First hole band in a continuum model of MoSe₂/WS₂ at 3°

Take a moiré period of 5.0 nm and a mass of 0.6 mₑ, rounded so that a wave p = (h, j), in reciprocal vectors 60° apart, costs 134|p|² = 134(h² + hj + j²) meV. Summing over g = (1, 0), (−1, 1), (0, −1), and with illustrative couplings, one valley's holes see −22 Σ cos(g·r + 55°). K is (1/3, 1/3). With bands E₁(k) ≤ E₂(k) ≤ …, bound the first one's width W and the gap Δ = min E₂ − max E₁.

Bounds not marked as approximate are rounded outwards (lower ones down, upper ones up), scaled squared distances up and margins down. Percentages and bounds on W and Δ come from the printed numbers.

The potential is at least −37.9, so H ≥ 134|p|² − 37.9. Using that on the waves beyond a cutoff, in the Schur complement, gives a lower matrix to set against Ritz's. At Γ and ±K, combine each wave with its turns by 120°, which takes (1, 0) to (−1, 1), and by 240°, weighted by 1, ωᵐ and ω²ᵐ, with ω = exp(2πi/3). H conserves this rotation index m, and the waves with |p|² ≤ 1/3 give these small matrices:

k | m | diagonal entry | lowest level ≤ | with more waves
Γ | 0 | 0 | 0 | [−4.6, −4.5]
Γ | 1 | – | – | [122.2, 122.3]
Γ | 2 | – | – | [122.2, 122.3]
K | 0 | 134/3 − 22 cos 55° ≈ 32.05 | 32.1 | [30.1, 30.2]
K | 1 | 134/3 − 22 cos 175° ≈ 66.58 | 66.6 | [61.8, 61.9]
K | 2 | 134/3 − 22 cos 295° ≈ 35.37 | 35.4 | [33.9, 34.0]

Time reversal gives −K the levels of K, with m = 1 and 2 exchanged. In the whole zone |k| ≤ 1/√3, and one lower matrix serves for all levels below 113 if the omitted waves lie higher:

waves | omitted waves at least | upper − lower for E₁ and E₂ at the corners
13 | 134(√4 − 1/√3)² − 37.9 ≈ 233 | up to about 1.0
19 | 134(√7 − 1/√3)² − 37.9 ≈ 535 | up to about 0.0036

The symmetry k → −k, the rotations and a mirror with complex conjugation leave 1/12 of the zone, a triangle with corners Γ = (0, 0), M = (1/2, 0) and K = (1/3, 1/3). Cut it into cells, and let μ ≤ E₁ be the lower matrix's least eigenvalue. For any point c, μ − 134|k − c|² is concave in k, so its least value at the corners bounds the whole cell. With rounded entries, four triangles give E₁ ≥ −4.7:

corners | μ there | c | 134 × squared distance to c | least difference
Γ, (1/4, 0), (1/12, 1/12) | −4.6, 3.2, −2.0 | (0.01, 0) | 0.1, 7.8, 2.5 | −4.7
(1/12, 1/12), (1/4, 0), (1/6, 1/6) | −2.0, 3.2, 5.8 | (1/12, 1/12) | 0, 2.8, 2.8 | −2.0
(1/6, 1/6), M, K | 5.8, 20.8, 30.1 | (1/6, 1/6) | 0, 11.2, 11.2 | 5.8
(1/4, 0), M, (1/6, 1/6) | 3.2, 20.8, 5.8 | (0.25, 0.01) | 0.1, 8.1, 2.5 | 3.1

From above, freeze each cell's lowest state at its centre. Its energy is convex in k, so the corners prove E₁ ≤ 34.3:

corners | frozen state's energy there
Γ, M, (1/6, 1/6) | −3.8, 27.2, 6.0
(1/6, 1/6), (1/3, 1/12), (1/4, 1/4) | 6.1, 13.5, 18.5
(1/4, 1/4), (1/3, 1/12), K | 18.5, 14.0, 34.3
(1/3, 1/12), M, K | 15.6, 22.5, 33.1

E₂ is bounded from below like E₁, after adding to the lower matrix a large multiple of the projector on the centre's lowest state, which has rank one. Conversely, E₁ ≤ −4.589 at Γ, E₁ ≥ 30.183 at K and E₂ ≤ 33.996 at K, so Δ ≤ 3.813 and W ≥ 34.772. The slack is the distance to that, as a share of it. Now bisect the worst cell repeatedly, each half keeping its parent's bound if that is better. Here the corner values and distances aren't rounded.

triangles, at most | min E₁ ≥ | max E₁ ≤ | min E₂ ≥ | W ≤ | slack | time
4 | −4.6 | 34.3 | 30.6 | 38.9 | 12% | 54 ms
16 | −4.60 | 30.68 | 33.09 | 35.28 | 1.5% | 0.2 s
64 | −4.598 | 30.187 | 33.994 | 34.785 | 0.037% | 0.7 s

So 34.772 ≤ W ≤ 34.785 and 3.807 ≤ Δ ≤ 3.813 meV. The band is isolated, with Δ/W ≥ 0.10, and has m = 0, 0 and 0 at Γ, K and −K.

As the amplitude varies from its 22 meV, these are the lowest state's m and the least margin by which it lies below the next:

amplitude | Γ | K | −K
2 | 0, by 132 | 0, by 0.30 | 0, by 0.30
6 | 0, by 128 | 0, by 0.94 | 0, by 0.94
20 | 0, by 117 | 0, by 3.4 | 0, by 3.4
60 | 0, by 98 | 0, by 12 | 0, by 12